A rotor, row by row in Fourier space

(a) A particle on a ring has H = (p − 1/2)² + V on 2π-periodic functions, with p = −i d/dθ and V = −2 cos θ − 4 cos 2θ. Enclose its lowest energy E₀.
(b) As in (a), with V = −6 cos θ − 4 cos 2θ.
(c) As in (a), with V = −10 cos θ − 4 cos 2θ.

Bounds are rounded outwards (lower ones down, upper ones up). Gaps and percentages come from the rounded numbers as printed.

(a) On e^(inθ), H has the diagonal dₙ = (n − 1/2)², with −1 at distance 1 and −2 at distance 2. For weights wₙ > 0, 2|ab| ≤ ta² + b²/t with t = wₘ/wₙ on each link shows that H ≥ E if (dₙ − E)wₙ ≥ Σ|Hₙₘ|wₘ, summed over m ≠ n, in every row. Start from w = 1 and raise the weights to the least integers that work.

For E = −7/2 the weights are 2, 4, 6, 6, 4, 2 at n = −2, …, 3, and by symmetry half the rows suffice:
  n = 1: (15/4)·6 = 45/2 ≥ (6 + 4) + 2(4 + 2) = 22
  n = 2: (23/4)·4 = 23 ≥ (6 + 2) + 2(6 + 1) = 22
  n = 3: (39/4)·2 = 39/2 ≥ (4 + 1) + 2(6 + 1) = 19
Further out w = 1, the left side is at least 63/4 and the right at most 13. So E₀ ≥ −7/2 = −3.5.

For E = −10/3 the weights are 3, 7, 15, 23, 23, 15, 7, 3 at n = −3, …, 4, and by symmetry half the rows suffice:
  n = 1: (43/12)·23 = 989/12 ≥ (23 + 15) + 2(15 + 7) = 82
  n = 2: (67/12)·15 = 335/4 ≥ (23 + 7) + 2(23 + 3) = 82
  n = 3: (115/12)·7 = 805/12 ≥ (15 + 3) + 2(23 + 1) = 66
  n = 4: (187/12)·3 = 187/4 ≥ (7 + 1) + 2(15 + 1) = 40
Further out w = 1, the left side is at least 283/12 and the right at most 20. So E₀ ≥ −10/3 > −3.334.

The amplitudes 1, 3, 6, 10, 10, 6, 3, 1 from n = −3 give E₀ ≤ [49/4 + 225/4 + 81 + 25 + 25 + 81 + 225/4 + 49/4 − 2(3 + 18 + 60 + 100 + 60 + 18 + 3) − 4(6 + 30 + 60 + 60 + 30 + 6)]/(1 + 9 + 36 + 100 + 100 + 36 + 9 + 1) = −943/292 < −3.229.

So −3.334 ≤ E₀ ≤ −3.229, a gap of 3.8% of the zero-point energy (2.75). Numerically (uncertified) E₀ ≈ −3.2502. On the same scale the lower bounds −3.500 and −3.334 miss it by 9.1% and 3.0%, and the upper by 0.77%.

(b) On e^(inθ), H has the diagonal dₙ = (n − 1/2)², with −3 at distance 1 and −2 at distance 2.

For E = −15/2 the weights are 2, 3, 4, 4, 3, 2 at n = −2, …, 3, and by symmetry half the rows suffice:
  n = 1: (31/4)·4 = 31 ≥ 3(4 + 3) + 2(3 + 2) = 31
  n = 2: (39/4)·3 = 117/4 ≥ 3(4 + 2) + 2(4 + 1) = 28
  n = 3: (55/4)·2 = 55/2 ≥ 3(3 + 1) + 2(4 + 1) = 22
Further out w = 1, the left side is at least 79/4 and the right at most 17. So E₀ ≥ −15/2 = −7.5.

For E = −7 the weights are 2, 5, 11, 21, 30, 30, 21, 11, 5, 2 at n = −4, …, 5, and by symmetry half the rows suffice:
  n = 1: (29/4)·30 = 435/2 ≥ 3(30 + 21) + 2(21 + 11) = 217
  n = 2: (37/4)·21 = 777/4 ≥ 3(30 + 11) + 2(30 + 5) = 193
  n = 3: (53/4)·11 = 583/4 ≥ 3(21 + 5) + 2(30 + 2) = 142
  n = 4: (77/4)·5 = 385/4 ≥ 3(11 + 2) + 2(21 + 1) = 83
  n = 5: (109/4)·2 = 109/2 ≥ 3(5 + 1) + 2(11 + 1) = 42
Further out w = 1, the left side is at least 149/4 and the right at most 21. So E₀ ≥ −7.

The amplitudes 1, 2, 5, 10, 14, 14, 10, 5, 2, 1 from n = −4 give E₀ ≤ [81/4 + 49 + 625/4 + 225 + 49 + 49 + 225 + 625/4 + 49 + 81/4 − 6(2 + 10 + 50 + 140 + 196 + 140 + 50 + 10 + 2) − 4(5 + 20 + 70 + 140 + 140 + 70 + 20 + 5)]/(1 + 4 + 25 + 100 + 196 + 196 + 100 + 25 + 4 + 1) = −4481/652 < −6.872.

So −7.000 ≤ E₀ ≤ −6.872, a gap of 4.1% of the zero-point energy (3.11). Numerically (uncertified) E₀ ≈ −6.8929. On the same scale the lower bounds −7.500 and −7.000 miss it by 20% and 3.4%, and the upper by 0.67%.

(c) On e^(inθ), H has the diagonal dₙ = (n − 1/2)², with −5 at distance 1 and −2 at distance 2.

For E = −11 the weights are 2, 4, 7, 12, 16, 16, 12, 7, 4, 2 at n = −4, …, 5, and by symmetry half the rows suffice:
  n = 1: (45/4)·16 = 180 ≥ 5(16 + 12) + 2(12 + 7) = 178
  n = 2: (53/4)·12 = 159 ≥ 5(16 + 7) + 2(16 + 4) = 155
  n = 3: (69/4)·7 = 483/4 ≥ 5(12 + 4) + 2(16 + 2) = 116
  n = 4: (93/4)·4 = 93 ≥ 5(7 + 2) + 2(12 + 1) = 71
  n = 5: (125/4)·2 = 125/2 ≥ 5(4 + 1) + 2(7 + 1) = 41
Further out w = 1, the left side is at least 165/4 and the right at most 25. So E₀ ≥ −11.

For E = −32/3 the weights are 3, 7, 16, 29, 40, 40, 29, 16, 7, 3 at n = −4, …, 5, and by symmetry half the rows suffice:
  n = 1: (131/12)·40 = 1310/3 ≥ 5(40 + 29) + 2(29 + 16) = 435
  n = 2: (155/12)·29 = 4495/12 ≥ 5(40 + 16) + 2(40 + 7) = 374
  n = 3: (203/12)·16 = 812/3 ≥ 5(29 + 7) + 2(40 + 3) = 266
  n = 4: (275/12)·7 = 1925/12 ≥ 5(16 + 3) + 2(29 + 1) = 155
  n = 5: (371/12)·3 = 371/4 ≥ 5(7 + 1) + 2(16 + 1) = 74
Further out w = 1, the left side is at least 491/12 and the right at most 36. So E₀ ≥ −32/3 > −10.667.

The amplitudes 1, 2, 5, 9, 12, 12, 9, 5, 2, 1 from n = −4 give E₀ ≤ [81/4 + 49 + 625/4 + 729/4 + 36 + 36 + 729/4 + 625/4 + 49 + 81/4 − 10(2 + 10 + 45 + 108 + 144 + 108 + 45 + 10 + 2) − 4(5 + 18 + 60 + 108 + 108 + 60 + 18 + 5)]/(1 + 4 + 25 + 81 + 144 + 144 + 81 + 25 + 4 + 1) = −211/20 = −10.55.

So −10.667 ≤ E₀ ≤ −10.550, a gap of 3.4% of the zero-point energy (3.42). Numerically (uncertified) E₀ ≈ −10.5786. On the same scale the lower bounds −11.000 and −10.667 miss it by 12% and 2.6%, and the upper by 0.84%.